Closed walks for free fermions on a graph of six sites and nine bonds

Each site has one fermion mode, and the number of particles is free. Enclose the lowest eigenvalue E₀ of
  (a) H = (−2c₁†c₂ − 2c₁†c₃ − 3c₁†c₄ − 2c₂†c₅ − c₃†c₄ − 2c₃†c₆ − 3c₄†c₅ − c₄†c₆ − 2c₅†c₆ + h.c.) + c₁†c₁ − c₂†c₂ + c₃†c₃ + c₄†c₄ + c₅†c₅ + c₆†c₆
  (b) H = (−c₁†c₂ − c₁†c₃ + c₁†c₄ − c₂†c₅ − c₃†c₄ − c₃†c₆ + c₄†c₅ − c₄†c₆ − c₅†c₆ + h.c.)
  (c) H = (−3c₁†c₂ − 2c₁†c₃ − c₁†c₄ − 3c₂†c₅ − 2c₃†c₄ − 2c₃†c₆ − c₄†c₅ − 2c₄†c₆ − 2c₅†c₆ + h.c.)

Bounds, including intermediate ones, are rounded outwards (lower ones down, upper ones up). Percentages come from the rounded numbers as printed.

(a) Let T be the one-particle matrix. Filling its negative levels gives E₀ = (tr T − S)/2, with S = tr |T|. S is bounded through the traces of powers of T, which are sums over closed walks. Here tr T = 4. Applied to each site's unit vector, T, T² and T³ give
  site 1 (and 5, in another order): (1, −2, −2, −3, 0, 0), (18, 0, −1, −4, 13, 7), (32, −62, −47, −103, 11, −13)
  site 2: (−2, −1, 0, 0, −2, 0), (0, 9, 4, 12, 0, 4), (−62, −9, −16, 4, −62, −16)
  site 3 (and 6): (−2, 0, 1, −1, 0, −2), (−1, 4, 10, 6, 7, −3), (−47, −16, 12, −19, −13, −43)
  site 4: (−3, 0, −1, 1, −3, −1), (−4, 12, 6, 21, −4, 6), (−103, 4, −19, 33, −103, −19)
Their squared norms add up to tr T² = 2·18 + 9 + 2·10 + 21 = 86, tr T⁴ = 2·559 + 257 + 2·211 + 689 = 2486 and tr T⁶ = 2·17976 + 8297 + 2·4988 + 23045 = 77270. By Hölder's inequality, √((tr T²)³/tr T⁴) ≤ S ≤ √(n tr T²) for n sites. That is √(86³/2486) ≤ S ≤ √(6·86), or 15.9954 ≤ S ≤ 22.7157.

By the rows' sums of absolute values, every level has a size x between 0 and 9. Sum over the levels a polynomial that is nonnegative there, and whose only odd power is x:
  (2x − 7)²(9 − x)(x + 16) = −4x⁴ + 723x² − 4375x + 7056, so S ≤ (−4·2486 + 723·86 + 7056·6)/4375 = 21.616
  (x² − 7x + 8)²(x² + 14x + 57) = x⁶ − 74x⁴ + 2201x² − 5488x + 3648, so S ≤ (77270 − 74·2486 + 2201·86 + 3648·6)/5488 = 6530/343 ≤ 19.0380
Finally, E₀ = (4 − S)/2.

Hence −7.5190 ≤ E₀ ≤ −5.9977, a gap of 19% of the upper bound's depth below the spectrum's mean (at 2). Numerically (uncertified) E₀ ≈ −7.0399, so the upper bound has 69% of the slack.

(b) Here tr T = 0. Applied to each site's unit vector, T, T² and T³ give
  site 1 (and 5): (0, −1, −1, 1, 0, 0), (3, 0, −1, 1, 2, 0), (2, −5, −4, 6, 1, −2)
  site 2: (−1, 0, 0, 0, −1, 0), (0, 2, 1, −2, 0, 1), (−5, 0, 1, −2, −5, 1)
  site 3 (and 6): (−1, 0, 0, −1, 0, −1), (−1, 1, 3, 0, 0, 1), (−4, 1, 0, −5, −2, −3)
  site 4: (1, 0, −1, 0, 1, −1), (1, −2, 0, 4, 1, 0), (6, −2, −5, 2, 6, −5)
So tr T² = 2·3 + 2 + 2·3 + 4 = 18, tr T⁴ = 2·15 + 10 + 2·12 + 22 = 86 and tr T⁶ = 2·86 + 56 + 2·55 + 130 = 468. By Hölder's inequality, √(18³/86) ≤ S ≤ √(6·18), or 8.2349 ≤ S ≤ 10.3924.

Now x ≤ 4:
  (2x − 3)²(4 − x)(x + 7) = −4x⁴ + 139x² − 363x + 252, so S ≤ (−4·86 + 139·18 + 252·6)/363 = 3670/363 ≤ 10.1102
  (2x² − 7x + 5)²(4x² + 28x + 59) = 16x⁶ − 272x⁴ + 2211x² − 3430x + 1475, so S ≤ (16·468 − 272·86 + 2211·18 + 1475·6)/3430 ≤ 9.5464
  x(x − 2)²(4 − x)(x² + 8x + 18) = −x⁶ + 26x⁴ − 232x² + 288x, so S ≥ (468 − 26·86 + 232·18)/288 = 301/36 ≥ 8.3611
Finally, E₀ = −S/2.

Hence −4.7732 ≤ E₀ ≤ −4.1805, a gap of 14% of the upper bound's depth below the spectrum's mean (at 0). Numerically E₀ ≈ −4.6180, so the upper bound has 74% of the slack.

(c) Here tr T = 0. Applied to each site's unit vector, T, T² and T³ give
  site 1 (and 5): (0, −3, −2, −1, 0, 0), (14, 0, 2, 4, 10, 6), (−8, −72, −48, −40, −16, −32)
  site 2: (−3, 0, 0, 0, −3, 0), (0, 18, 6, 6, 0, 6), (−72, 0, −24, −24, −72, −24)
  site 3 (and 6): (−2, 0, 0, −2, 0, −2), (2, 6, 12, 6, 6, 4), (−48, −24, −24, −40, −32, −48)
  site 4: (−1, 0, −2, 0, −1, −2), (4, 6, 6, 10, 4, 6), (−40, −24, −40, −32, −40, −40)
So tr T² = 2·14 + 18 + 2·12 + 10 = 80, tr T⁴ = 2·352 + 432 + 2·272 + 240 = 1920 and tr T⁶ = 2·10432 + 12096 + 2·8384 + 8000 = 57728. By Hölder's inequality, √(80³/1920) ≤ S ≤ √(6·80), or 16.3299 ≤ S ≤ 21.9090.

Now x ≤ 6:
  (2x − 5)²(6 − x)(x + 11) = −4x⁴ + 339x² − 1445x + 1650, so S ≤ (−4·1920 + 339·80 + 1650·6)/1445 = 5868/289 ≤ 20.3045
  (x² − 8x + 13)²(x² + 16x + 77) = x⁶ − 89x⁴ + 3771x² − 13312x + 13013, so S ≤ (57728 − 89·1920 + 3771·80 + 13013·6)/13312 ≤ 20.0275
Finally, E₀ = −S/2.

Hence −10.0138 ≤ E₀ ≤ −8.1649, a gap of 23% of the upper bound's depth below the spectrum's mean (at 0). Numerically E₀ ≈ −9.8416, so the upper bound has 91% of the slack.